Combining N-representability conditions on a budget: 8 electrons in 7 orbitals of [CH₂=CH···H···CH₂CH₃]⁻ with H1 1.12 Å from C2 and 1.79 Å from C7

The reacting complex [CH₂=CH···H···CH₂CH₃]⁻, with H1 1.12 Å from C2 and 1.79 Å from C7, in a straight line. Bond lengths in Å: C2–C3 1.32; C2–H4 1.08. We keep 8 electrons in 7 localized RHF/cc-pVDZ orbitals, and freeze the other 26. Filled in the mean field: 1 = σ(C2–H4), 2 = σ(H1–C2), 3 = π(C2–C3), 4 = sp(C7). Empty: 5 = π*(C2–C3), 6 = σ*(C2–H4), 7 = σ*(H1–C2).

H = Σ h_pq E_pq + ½ Σ (pq|rs)(E_pq E_rs − δ_qr E_ps), where E_pq = a_p†a_q + b_p†b_q, and a and b annihilate up and down electrons. Our bounds are for this finite model, defined by these rounded integrals, with h_pq = h_qp, (pq|rs) = (qp|rs) = (rs|pq) and all others zero. Repulsion integrals under 12 were replaced by their mean field. All energies are in millihartree.
h11 = −3062, h22 = −3244, h33 = −2400, h44 = −1980, h55 = −2334, h66 = −2233, h77 = −2205, h12 = −141, h14 = 5, h16 = −367, h17 = 75, h24 = −52, h26 = −36, h27 = 179, h35 = −435, h46 = −12, h47 = −250, h67 = 5
(11|11) = 694, (11|22) = 415, (11|33) = 350, (11|44) = 189, (11|55) = 408, (11|66) = 639, (11|77) = 372, (22|22) = 702, (22|33) = 364, (22|44) = 297, (22|55) = 430, (22|66) = 440, (22|77) = 618, (33|33) = 447, (33|44) = 181, (33|55) = 456, (33|66) = 359, (33|77) = 326, (44|44) = 559, (44|55) = 193, (44|66) = 193, (44|77) = 373, (55|55) = 505, (55|66) = 420, (55|77) = 380, (66|66) = 643, (66|77) = 394, (77|77) = 630
(12|12) = 17, (13|13) = 14, (15|15) = 26, (16|16) = 153, (17|17) = 15, (23|23) = 16, (25|25) = 32, (26|26) = 25, (27|27) = 140, (35|35) = 129, (47|47) = 54, (56|56) = 21, (57|57) = 16, (67|67) = 18
(11|12) = 18, (11|24) = −19, (11|26) = 30, (11|27) = −89, (11|35) = 105, (11|47) = 49, (22|12) = 20, (22|16) = 102, (22|17) = −26, (22|27) = −17, (22|35) = 112, (22|47) = 87, (33|16) = 69, (33|24) = −13, (33|26) = −12, (33|27) = −62, (33|35) = −16, (33|47) = 40, (33|67) = 19, (44|16) = 21, (44|17) = −12, (44|24) = 18, (44|27) = 63, (44|35) = 28, (44|46) = 12, (44|47) = −67, (55|16) = 94, (55|24) = −18, (55|27) = −85, (55|35) = 18, (55|47) = 49, (55|67) = 15, (66|12) = 12, (66|24) = −21, (66|26) = 20, (66|27) = −99, (66|35) = 107, (66|47) = 52, (77|16) = 90, (77|17) = −22, (77|24) = 14, (77|27) = 44, (77|35) = 94, (77|47) = 68
(12|17) = −14, (12|26) = 17, (12|35) = 12, (12|67) = −13, (13|15) = 18, (13|56) = 14, (15|25) = 15, (15|36) = 13, (15|56) = 20, (16|27) = −38, (16|35) = 35, (16|47) = 16, (17|26) = −12, (17|67) = 13, (23|25) = 21, (23|57) = −13, (24|27) = 33, (25|37) = −13, (25|56) = 12, (25|57) = −20, (26|67) = −17, (27|35) = −32, (35|47) = 16, (36|56) = 14

What is the best lower bound on the energy E of the lowest singlet that we can find, if the conditions that we add to P, Q and G may cost 1500 in all? The variational 2-RDM (two-electron reduced density matrix) lower bound, or bootstrap, is a semidefinite program. Its unknowns are the one- and two-body moments (expectation values), and it minimizes ⟨H⟩ under conditions that the true state meets. The moments that it finds, the minimizer, need not be those of any state. They can be taken real, and averaged over spin rotations and the changes of orbitals' signs that leave H unchanged. We start with the sum rules ⟨N⟩ = 8, ⟨E_pq N⟩ = 8⟨E_pq⟩ and ⟨S²⟩ = 0, and with ⟨O†O⟩ ≥ 0 for every O that removes two electrons (the P condition), adds two (Q) or moves one (G).

For orbital 1, say, α1 = a1†a1, β1 = b1†b1, α1′ = 1 − α1, n1 = E11, m1 = 2 − n1, S1 is its spin, and z1, s1 and d1 project on zero, single and double occupation. A configuration lists the number of electrons in each orbital. The upper bound comes from a truncated configuration-interaction (CI) trial state, here multireference CISD (up to two electrons moved from 2222000 or 2202200), at −11936.527. Its main configurations, with their weights rounded down, are 2222000 95.0%, 2202200 3.1%, 0222020 0.66%, 2022002 0.49%, 1212110 0.15%, 2112101 0.13%. We build several such states with the help of full CI, which is affordable here, and pick one with a small error. Full CI also guides the search, by showing how much is left to gain. Numbers are computed in floating point unless they are called proved. Proved bounds are rounded outwards. Unproved energies and gains can be off by 1 in their last digit, as we round them so that they add up. Working uses the printed numbers, an expectation value given without working uses the unrounded moments, and a 0 may be a small number rounded.

P, Q and G give −11943.307, which leaves a gap of 6.780. We show a few of the moments, rounded, in units of 10⁻⁴. We mostly pick ones that differ a lot from the trial state's, or that a test below depends on.
moment | meaning | trial state | minimizer
d6 | σ*(C2–H4) doubly occupied | 71 | 98
m2n5 | holes in σ(H1–C2) times electrons in π*(C2–C3) | 40 | 146
m2n7 | holes in σ(H1–C2) times electrons in σ*(H1–C2) | 229 | 317
m4n7 | holes in sp(C7) times electrons in σ*(H1–C2) | 37 | 86
n5n6 | electrons in π*(C2–C3) times electrons in σ*(C2–H4) | 27 | 127
E61² | a pair from σ(C2–H4) to σ*(C2–H4) | −1647 | −1843
E31E65 | electrons from σ(C2–H4) to π(C2–C3) and from π*(C2–C3) to σ*(C2–H4) | −212 | −321
Against the trial state, the minimizer changes the terms of H that move no electrons by +9.09. Among the others, it saves most on moving a pair from σ(C2–H4) to σ*(C2–H4) (−2.99), then a pair from σ(H1–C2) to σ*(H1–C2) (−2.91), then a pair from π(C2–C3) to π*(C2–C3) (−1.38).
With K = n5 + n6 + n7 electrons excited, ⟨K(K − 1)⟩/⟨K⟩ would be 1 for double excitations alone. It is 1.04 in the trial state and 1.50 in the minimizer, whose excitations come in larger bunches.

Erdahl's T1 condition is ⟨O†O + OO†⟩ ≥ 0 for any sum O of products of three annihilators. The three-body terms cancel. T2 is like T1, but for products of a creator followed by two annihilators. The negative eigenvalues of the whole T1 matrix, over spin orbitals, add up to −1087 in those units, with most weight on products of the orbitals 156 (7%), 136 (7%), 356 (7%) and 257 (7%). Those of T2 add up to −5683, led by 5†16 (3%), 3†16 (3%), 3†27 (3%) and 5†27 (3%).

To find the numbered tests, we scan thousands of simple inequalities at the minimizer, and pick a few that it breaks, favouring short ones with a large estimated gain.

(1) An odd number of electrons in σ(H1–C2), sp(C7) and σ*(H1–C2) leaves a net spin. With Y = m2 + m4 − n7 − 1 and T = S2 + S4 + S7, Y + 2Tz is odd, so its square is at least 1, and averaging over rotations gives 3Y² + 4T² ≥ 3.
⟨Y²⟩ = ⟨1 − m2 − m4 + 3 n7 + 2 z2 + 2 z4 + 2 d7 + 2 m2m4 − 2 m2n7 − 2 m4n7⟩ = 10000 − 179 − 50 + 3(176) + 2(80) + 2(14) + 2(82) + 2(40) − 2(317) − 2(86) = 9925
⟨T²⟩ = ⟨¾ s2 + ¾ s4 + ¾ s7 + 2 S2·S4 + 2 S2·S7 + 2 S4·S7⟩ = ¾(19) + ¾(22) + ¾(12) + 2(1) + 2(−6) + 2(−5) = 19.75
⟨3Y² + 4T² − 3⟩ = 3(9925) + 4(19.75) − 30000 = −146, which is impossible. The trial state gives 92.

(2) X = m2 + m4 − n7, or 4 less the electrons in σ(H1–C2), sp(C7) and σ*(H1–C2), takes integer values, so X² ≥ X.
⟨X⟩ = ⟨m2 + m4 − n7⟩ = 179 + 50 − 176 = 53
⟨X²⟩ = ⟨m2 + m4 + n7 + 2 z2 + 2 z4 + 2 d7 + 2 m2m4 − 2 m2n7 − 2 m4n7⟩ = 179 + 50 + 176 + 2(80) + 2(14) + 2(82) + 2(40) − 2(317) − 2(86) = 31
⟨½X(X − 1)⟩ = ½(31) − ½(53) = −11, which is impossible. The trial state gives 5.7.

(3) This tests the amplitude for moving two electrons from σ(C2–H4) and π*(C2–C3) to π(C2–C3) and σ*(C2–H4) with the T2 operators u = b6†a1a6, v = b3†a1a3 and w = b5†a3a6, writing (u,v) for ⟨u†v + vu†⟩.
(u,u) = ⟨α1α6β6′ + α1′α6′β6⟩ = ⟨½ n6 − d6 + ⅔ S1·S6⟩ = ½(208) − 98 + ⅔(−7) ≈ 1.3
(v,v) = ⟨α1α3β3′ + α1′α3′β3⟩ = ⟨½ m3 − z3 + ⅔ S1·S3⟩ = ½(732) − 348 + ⅔(−8) ≈ 12.7
(w,w) = ⟨α3β5′α6 + α3′β5α6′⟩ = ⟨½ n6 + ¼ m3n5 − ¼ m3n6 − ¼ n5n6 + ⅓ S3·S5 + ⅓ S3·S6 + ⅓ S5·S6⟩ = ½(208) + ¼(1449) − ¼(117) − ¼(127) + ⅓(−8) + ⅓(0) + ⅓(−8) ≈ 400
(u,v) = ⟨−a3†b6†b3a6⟩ = ⟨⅔ S3·S6⟩ = ⅔(0) = 0
(u,w) = ⟨−a3†b6†b5a1⟩ = ⟨−⅓ E31E65 − ⅙ E61E35⟩ = −⅓(−321) − ⅙(163) ≈ 80
(v,w) = ⟨a6†b3†b5a1⟩ = ⟨⅙ E31E65 + ⅓ E61E35⟩ = ⅙(−321) + ⅓(163) ≈ 0.8
For O = 6u + v − w, (O,O) = 36(1.3) + 12.7 + 400 + 12(0) − 12(80) − 2(0.8) ≈ −502, which is impossible. The trial state gives 114. Mixing in 502/616 ≈ 81% of the trial state would repair it, so alone it can close at most that much of the gap.

(4) The spin of σ(H1–C2) can couple to σ*(C2–H4) only while that holds one electron, and S2·S6 is −¾ in a singlet and ¼ in a triplet. So S2·S6 ≤ ¼ s6.
⟨¼ s6 − S2·S6⟩ = ¼(13) − 7 = −3.75, which is impossible. The trial state gives 4.5.

Braces limit O to some orbitals. Three sets in braces give the orbitals for each of O's three factors. Doublet or quartet limits O to that spin.
A condition's cost is its number of Lagrange multipliers: one for an equation or inequality, and r(r + 1)/2 for each spin block with r rows, which makes 3724 for P, Q and G. Its least eigenvalue is that of its matrix at the current minimizer, in the moments' units, with a row for each distinct product of operators. Its gain is the rise in the bound when we add it and solve again.
These are the candidates, each tried on its own. Some come from the tests. The others are of types drawn at random, with any orbitals picked from many choices for a large estimated gain, at this minimizer or at the one with another candidate added.
condition | cost | least eigenvalue | gain
(a) (3) alone | 1 | – | 0.497
(b) (4) for every choice of orbitals | 42 | – | 0.040
(c) T1 on {1,2,4,7} | 220 | −14 | 0.611
(d) T2 on {1,6}†{3,5}{1,2,6} | 378 | −39 | 0.995
(e) T1 on {4,7}{2,6,7}{1,2,4,6} | 480 | −18 | 0.838
(f) quartet T1 | 630 | −8.2 | 0.572
(g) T1 on {1,2,3,5,6} | 875 | −33 | 2.031
(h) T1 on {3,5}{1,2,3}{1,2,4,5,6} | 925 | −30 | 1.600

Do the gains add? We try some pairs.
conditions | cost | sum of their gains | gain together
(a) and (b) | 43 | 0.537 | 0.538
(a) and (e) | 481 | 1.335 | 1.400
(a) and (f) | 631 | 1.069 | 0.986
(a) and (g) | 876 | 2.528 | 2.031
(b) and (f) | 672 | 0.612 | 0.605
(c) and (d) | 598 | 1.606 | 1.701
(c) and (e) | 700 | 1.449 | 0.850
(c) and (f) | 850 | 1.183 | 0.897
(d) and (e) | 858 | 1.833 | 2.129
(f) and (g) | 1505 | 2.603 | 2.436
(f) and (h) | 1555 | 2.172 | 1.945
(g) and (h) | 1800 | 3.631 | 2.050
Of these pairs, (g) and (h) overlap most, by 1.581. (d) and (e) help each other most, by 0.296.

These are all the combinations that fit the budget and leave no room for another candidate.
conditions | cost | sum of their gains | gain together
(a), (b), (c), (d) and (e) | 1121 | 2.981 | 2.149
(a), (b), (c), (d) and (f) | 1271 | 2.715 | 1.981
(a), (b), (c), (e) and (f) | 1373 | 2.558 | 1.546
(a), (b), (c) and (g) | 1138 | 3.179 | 2.613
(a), (b), (c) and (h) | 1188 | 2.748 | 2.133
(a), (b), (d) and (g) | 1296 | 3.563 | 2.085
(a), (b), (d) and (h) | 1346 | 3.132 | 1.783
(a), (b), (e) and (g) | 1398 | 3.406 | 2.859
(a), (b), (e) and (h) | 1448 | 2.975 | 2.387
(a), (c), (d) and (g) | 1474 | 4.134 | 2.607
(a), (d), (e) and (f) | 1489 | 2.902 | 2.183
We keep (a), (b), (e) and (g). Adding up the separate gains would have chosen (a), (c), (d) and (g), and lost 0.252.

The gap is now 3.921. What is still wrong with the minimizer?
moment | meaning | trial state | minimizer
d7 | σ*(H1–C2) doubly occupied | 59 | 78
m2n5 | holes in σ(H1–C2) times electrons in π*(C2–C3) | 40 | 147
n5n7 | electrons in π*(C2–C3) times electrons in σ*(H1–C2) | 29 | 107
E72² | a pair from σ(H1–C2) to σ*(H1–C2) | −1414 | −1570
E32E75 | electrons from σ(H1–C2) to π(C2–C3) and from π*(C2–C3) to σ*(H1–C2) | 190 | 265
Against the trial state, the minimizer changes the terms of H that move no electrons by +6.15. Among the others, it saves most on moving a pair from σ(H1–C2) to σ*(H1–C2) (−2.17), then a pair from σ(C2–H4) to σ*(C2–H4) (−1.15), then a pair from sp(C7) to σ*(H1–C2) (−0.80).
⟨K(K − 1)⟩/⟨K⟩ is 1.39, against 1.04 in the trial state.

The negative eigenvalues of T1 add up to −448, led by 257 (16%), 235 (8%), 357 (8%) and 237 (6%). Those of T2 add up to −2804, led by 3†27 (4%), 5†35 (4%), 2†27 (3%) and 7†27 (3%).

(5) This tests the amplitude for moving two electrons from σ(H1–C2) and π*(C2–C3) to π(C2–C3) and σ*(H1–C2) with the T2 operators u = b7†a2a7, v = b4†a2a4 and w = b5†a3a7.
(u,u) = ⟨α2α7β7′ + α2′α7′β7⟩ = ⟨½ n7 − d7 + ⅔ S2·S7⟩ = ½(173) − 78 + ⅔(−6) = 4.5
(v,v) = ⟨α2α4β4′ + α2′α4′β4⟩ = ⟨½ m4 − z4 + ⅔ S2·S4⟩ = ½(46) − 15 + ⅔(−1) ≈ 7.3
(w,w) = ⟨α3β5′α7 + α3′β5α7′⟩ = ⟨½ n7 + ¼ m3n5 − ¼ m3n7 − ¼ n5n7 + ⅓ S3·S5 + ⅓ S3·S7 + ⅓ S5·S7⟩ = ½(173) + ¼(1378) − ¼(88) − ¼(107) + ⅓(−12) + ⅓(4) + ⅓(−3) ≈ 379
(u,v) = ⟨−a4†b7†b4a7⟩ = ⟨⅔ S4·S7⟩ = ⅔(−8) ≈ −5.3
(u,w) = ⟨−a3†b7†b5a2⟩ = ⟨−⅓ E32E75 − ⅙ E72E35⟩ = −⅓(265) − ⅙(−138) ≈ −65
(v,w) = 0
For O = 7u + 3v + w, (O,O) = 49(4.5) + 9(7.3) + 379 + 42(−5.3) + 14(−65) + 6(0) ≈ −467, which is impossible. The trial state gives 192.

T2′ extends T2 by letting each of its two squares add its own single annihilators, on any of the same orbitals, to O.
Leaving out each addition in turn would lose 0.000, 0.039, 0.787 and 1.430. So (3) could now be dropped. For comparison, P, Q and G would leave 1.810 with all of T1 at a cost of 6958, or 0.493 with all of T2′ at a cost of 74781.

For the conditions that we kept, the Lagrange multipliers write H as a constant plus terms with nonnegative expectation values (a sum-of-squares certificate, too long to print). Rounding them and the trial state, checking in exact arithmetic and rounding the result outwards proves −11940.448 ≤ E ≤ −11936.526.
Evaluating the certificate in the trial state shows where the remaining gap is, rounded so as to add up: 0.196 in P, 0.470 in Q, 2.282 in G, 0.133 in (4) for every choice of orbitals, 0.486 in T1 on {4,7}{2,6,7}{1,2,4,6} and 0.354 in T1 on {1,2,3,5,6}. The other condition has under 0.001. Full CI gives −11936.961, so 0.434 of the gap is the trial state's own error.